A ground-state bootstrap for a spin-½ chain with XX, YY, X and Z terms

Each site n ∈ ℤ has a spin ½, with Pauli matrices Xₙ, Yₙ, Zₙ, and

H = Σₙ [−XₙXₙ₊₁ − YₙYₙ₊₁ − 1.5 Xₙ + 2 Zₙ].

Without a trial state, bound ⟨Xₙ⟩ and the energy per site, e, in every translation-invariant ground state.

Bounds are rounded outwards (lower ones down, upper ones up). Widths and percentages come from the printed bounds.

A ground state is stationary and no local operator A can lower its energy, so ⟨[H, A]⟩ = 0 and ⟨A†[H, A]⟩ ≥ 0. Here

[H, Xₙ] = 2i(2Yₙ + Yₙ₋₁Zₙ + ZₙYₙ₊₁),
[H, Yₙ] = 2i(−2Xₙ − 1.5Zₙ − Xₙ₋₁Zₙ − ZₙXₙ₊₁),
[H, Zₙ] = 2i(1.5Yₙ + Xₙ₋₁Yₙ − Yₙ₋₁Xₙ − XₙYₙ₊₁ + YₙXₙ₊₁).

A semidefinite program over locally translation-invariant density matrices on three spins gives only ⟨Xₙ⟩ ≥ −1. Each line adds one equation, or the real part of one inequality, rescaled and with its strings translated to the origin. It was picked for its gain and brevity, from up to 12 violated ones tried at that step. Its value at the previous optimum and the program's new bound follow. Any last steps that gained almost nothing are left out.
- A = Y₁: ⟨4X₁ + 3Z₁ + 2X₁Z₂ + 2Z₁X₂⟩ = 0 (was −4.00), and now ⟨Xₙ⟩ ≥ −0.502.
- A = X₁ − iY₁: ⟨3X₁ − 8Z₁ + 4X₁X₂ + 4Y₁Y₂⟩ ≥ 8 (was 2.51), and now ⟨Xₙ⟩ ≥ 0.061.
- A = Y₁ − Z₁Y₂ − iZ₁Z₂: ⟨11X₁ + 2Z₁ + 2X₁X₂ − 3X₁Z₂ + 4Y₁Y₂ + 4X₁Z₃ − 4X₁X₂X₃ − 2X₁Z₂X₃ − 4Y₁Y₂X₃ + 2Y₁Z₂Y₃⟩ ≥ 6 (was 2.00), and now ⟨Xₙ⟩ ≥ 0.278.
- A = 2X₁ − 2iY₁ + Z₁: ⟨7X₁ − 38Z₁ + 20X₁X₂ − 4X₁Z₂ + 20Y₁Y₂ − 4Z₁X₂⟩ ≥ 44 (was 38.08), and now ⟨Xₙ⟩ ≥ 0.523.

Starting afresh from ⟨Xₙ⟩ ≤ 1:
- A = Y₁: ⟨4X₁ + 3Z₁ + 2X₁Z₂ + 2Z₁X₂⟩ = 0 (was 4.00), and now ⟨Xₙ⟩ ≤ 0.854.

Starting afresh from e ≤ 2.280:
- A = X₁X₂ − 2iX₁Y₂ − Y₁Y₂: ⟨9X₁ − 32Z₁ + 10X₁X₂ + 10Y₁Y₂ + 6Z₁X₂ − 16Z₁Z₂ + 4Y₁Y₂Z₃ + 4Z₁X₂X₃⟩ ≥ 16 (was −47.05), and now e ≤ 0.352.
- A = 2X₂ − 2iY₂ + iZ₁Y₂: ⟨9X₁ − 10Z₁ + 14X₁X₂ + 10Y₁Y₂ − 6Z₁X₂ + 8Z₁Z₂ − 4Z₁X₂X₃⟩ ≥ 16 (was −13.34), and now e ≤ −1.228.
- A = X₁Z₂ − 2iY₁Z₂ + 2Z₁Z₂: ⟨43X₁ − 26Z₁ + 12X₁X₂ − 4X₁Z₂ + 36Y₁Y₂ + 16Z₁X₂ − 16X₁X₂X₃ − 16X₁Y₂Y₃ + 8Z₁X₂X₃ + 8Z₁Y₂Y₃⟩ ≥ 40 (was 16.23), and now e ≤ −1.443.

The state may be averaged over complex conjugation and over the Pauli strings that commute with H, which settles many equations. With the remaining ones that fit the window (for single strings A within it), and the inequalities of all A on k adjacent spins, the bounds are as follows. Widths are those of e, relative to the estimate |e| ≈ 3.09744 from the trial state below.

spins | k | equations | ⟨Xₙ⟩ | e | width / |e| | time
3 | 2 | 5 | 0.810 to 0.854 | −3.111 to −3.052 | 1.9% | 0.08 s
4 | 3 | 22 | 0.8473 to 0.8499 | −3.0999 to −3.0971 | 0.090% | 0.7 s
5 | 3 | 92 | 0.84889 to 0.84961 | −3.09795 to −3.09737 | 0.019% | 2 s
6 | 3 | 376 | 0.84930 to 0.84952 | −3.09757 to −3.09742 | 0.0048% | 41 s

A matrix-product state of bond dimension 8 has ⟨Xₙ⟩ = 0.8495 and proves e ≤ −3.09744. On five spins:

conditions | ⟨Xₙ⟩
equations only | −0.401 to 0.8497
equations, k = 1 | 0.802 to 0.8497
equations, k = 2 | 0.836 to 0.8497
equations, k = 3 | 0.84889 to 0.84961
e ≤ −3.09744 only | 0.839 to 0.858
equations, k = 3, e ≤ −3.09744 | 0.84889 to 0.84954

The interval from commutators, of width 0.00072, is 26 times narrower than the one from the trial energy, of width 0.019. On five spins positivity alone gives e ≥ −3.09795, and commutators add nothing to these digits. Without a trial state, the best bounds are 0.84930 ≤ ⟨Xₙ⟩ ≤ 0.84952 and −3.09757 ≤ e ≤ −3.09742. They come from the first table's row for six spins. The programs' certificates are not printed.